How small can Te³⁰⁺ be?

Te³⁰⁺ (titanium-like tellurium) has 22 electrons and a fixed nucleus, with H = Σᵢ(−½∇ᵢ² − 52/rᵢ) + W (continuum, nonrelativistic, atomic units), where W sums 1/rᵢⱼ over 231 pairs. What do bounds on energies prove about ⟨Σrᵢ⟩, ⟨Σrᵢ²⟩ and ⟨Σ1/rᵢ²⟩ in an exact ground state, of energy E?

Bounds are rounded outwards (lower ones down, upper ones up), as are the two percentages that pin ⟨Σ1/rᵢ²⟩. The gap and percentages come from the printed numbers.

The Hartree–Fock determinant [Ar] 3d⁴ ⁵D gives E ≤ −6014. So for an observable A and any number t, a lower bound L on H + tA gives, in the ground state, t⟨A⟩ ≥ L − E ≥ L + 6014. Smearing the 22 electrons to Gaussians of width s lowers their repulsion, and their difference from a screening charge (charges q shaped like exp(−r²/a²)) has a positive Coulomb energy. Dropping that square gives Onsager's inequality W ≥ Σᵢu(rᵢ) − D, with u(r) = maxₛ[Σq erf(r/√(a² + s²))/r − 1/(√(2π)s)] and D = ΣΣqq′/√(π(a² + a′²)). That leaves independent electrons, whose lowest levels we add up. At t = 0, (q, a) = (1.9, 0.03), (6.8, 0.09), (13.1, 0.26) gives D ≤ 1142.61 (the unrounded sum of self-energies near 48.0, 205, 263 and cross terms near 154, 107, 365). At a few radii, with one term for each Gaussian and the smeared electron's self-energy last, adding the terms as rounded:

r | best s | u(r) | screened charge 52 − ru
0.02 | 0.021 | 53 + 82 + 57 − 19 = 173 | 48.5
0.05 | 0.030 | 34.4 + 74.0 + 55.8 − 13.3 = 150.9 | 44.5
0.1 | 0.047 | 18.8 + 56.9 + 53.4 − 8.5 = 120.6 | 39.9
0.2 | 0.082 | 9.5 + 33.3 + 45.9 − 4.9 = 83.8 | 35.2
0.5 | 0.20 | 3.80 + 13.58 + 25.38 − 1.99 = 40.77 | 31.6

Lower bounds on the filled levels of −½∇² − 52/r + u are 1s² −1186.28, 2s² −223.26, 2p⁶ −214.30, 3s² −78.51, 3p⁶ −74.82, 3d⁴ −68.28, so E ≥ −4983.94 − 1142.61 ≥ −6127. That gap, 113 or 1.9% of the upper bound's size, gets divided by t, so t can't be small, while a large t distorts the atom.

The virial theorem puts the kinetic energy at T ≤ 6127. Hardy's inequality gives ⟨Σ1/rᵢ²⟩ ≤ 8T ≤ 49016. Filling oscillator shells, 2 × 1.5 + 6 × 2.5 + 12 × 3.5 + 2 × 4.5 = 69, gives ⟨Σrᵢ²⟩ ≥ 69²/2T ≥ 0.38. Filling hydrogenic ones gives ⟨Σ1/rᵢ⟩ ≤ 2√((2/2 + 8/8 + 12/18)T) ≤ 256, so ⟨Σrᵢ⟩ ≥ 22²/256 ≥ 1.89. Adding tA to the one-electron potential, and refitting the screening, gives, around the best t:

A | t | L | ⟨A⟩
Σ1/rᵢ² | −0.015 | −6346 | ≤ 22134
Σ1/rᵢ² | −0.03 | −6601 | ≤ 19567
Σ1/rᵢ² | −0.07 | −7571 | ≤ 22243
Σ1/rᵢ² | 0.02 | −5875 | ≥ 6950
Σ1/rᵢ² | 0.05 | −5562 | ≥ 9040
Σ1/rᵢ² | 0.1 | −5153 | ≥ 8610
Σrᵢ | 150 | −5515 | ≥ 3.32
Σrᵢ | 300 | −4974 | ≥ 3.46
Σrᵢ | 700 | −3711 | ≥ 3.29
Σrᵢ² | 200 | −5908 | ≥ 0.53
Σrᵢ² | 500 | −5647 | ≥ 0.73
Σrᵢ² | 1000 | −5314 | ≥ 0.70

With the term 500r², (q, a) = (1.9, 0.03), (7.3, 0.097), (12.8, 0.2) gives D ≤ 1358.17 and, per electron, the lower bounds 1s² −1170.54, 2s² −201.93, 2p⁶ −194.38, 3d¹⁰ −31.61, 3s² −30.67, so H + tA ≥ −4288.66 − 1358.17 ≥ −5647. Hence ⟨Σrᵢ²⟩ ≥ (−5647 + 6014)/500 ≥ 0.73. Compared with t = 0, this filling has 6 more in 3d, with 6 fewer in 3p.

With the term 300r, (q, a) = (1.8, 0.029), (6.9, 0.09), (13.3, 0.19) gives D ≤ 1408.34 and, per electron, the lower bounds 1s² −1156.90, 2s² −171.66, 2p⁶ −166.98, 3d¹⁰ 7.50, 3p² 9.61, so H + tA ≥ −3564.78 − 1408.34 ≥ −4974. Hence ⟨Σrᵢ⟩ ≥ (−4974 + 6014)/300 ≥ 3.46.

The term −0.03/r² lowers the effective l of s states to √(¼ − 0.06) − ½ = −0.064. Then (q, a) = (1.9, 0.027), (7, 0.086), (13.1, 0.26) gives D ≤ 1195.74 and, per electron, the lower bounds 1s² −1367.53, 2s² −240.16, 2p⁶ −217.10, 3s² −82.01, 3p⁶ −75.15, 3d⁴ −68.02, so H + tA ≥ −5404.98 − 1195.74 ≥ −6601. Hence ⟨Σ1/rᵢ²⟩ ≤ (−6601 + 6014)/(−0.03) ≤ 19567.

For comparison, per electron in the determinant's (not canonical) orbitals:

subshell | ⟨1/r²⟩ | ⟨r⟩ | ⟨r²⟩
1s | 5317 | 0.0292 | 0.00114
2s | 574 | 0.125 | 0.0183
2p | 190 | 0.106 | 0.0138
3s | 131 | 0.314 | 0.112
3p | 43.0 | 0.303 | 0.105
3d | 24.3 | 0.267 | 0.0826
sum over all 22 | 13539 | 4.46 | 1.31

So ⟨Σ1/rᵢ²⟩, of which 1s supplies 79%, is pinned between 66% and 145% of the determinant's value. The bound on ⟨Σrᵢ⟩ reaches 78% (from T alone, 42%), and that on ⟨Σrᵢ²⟩, of which 3p supplies 48%, reaches 56% (from T alone, 29%). Neither gets an upper bound, since for t < 0 the energy is unbounded below.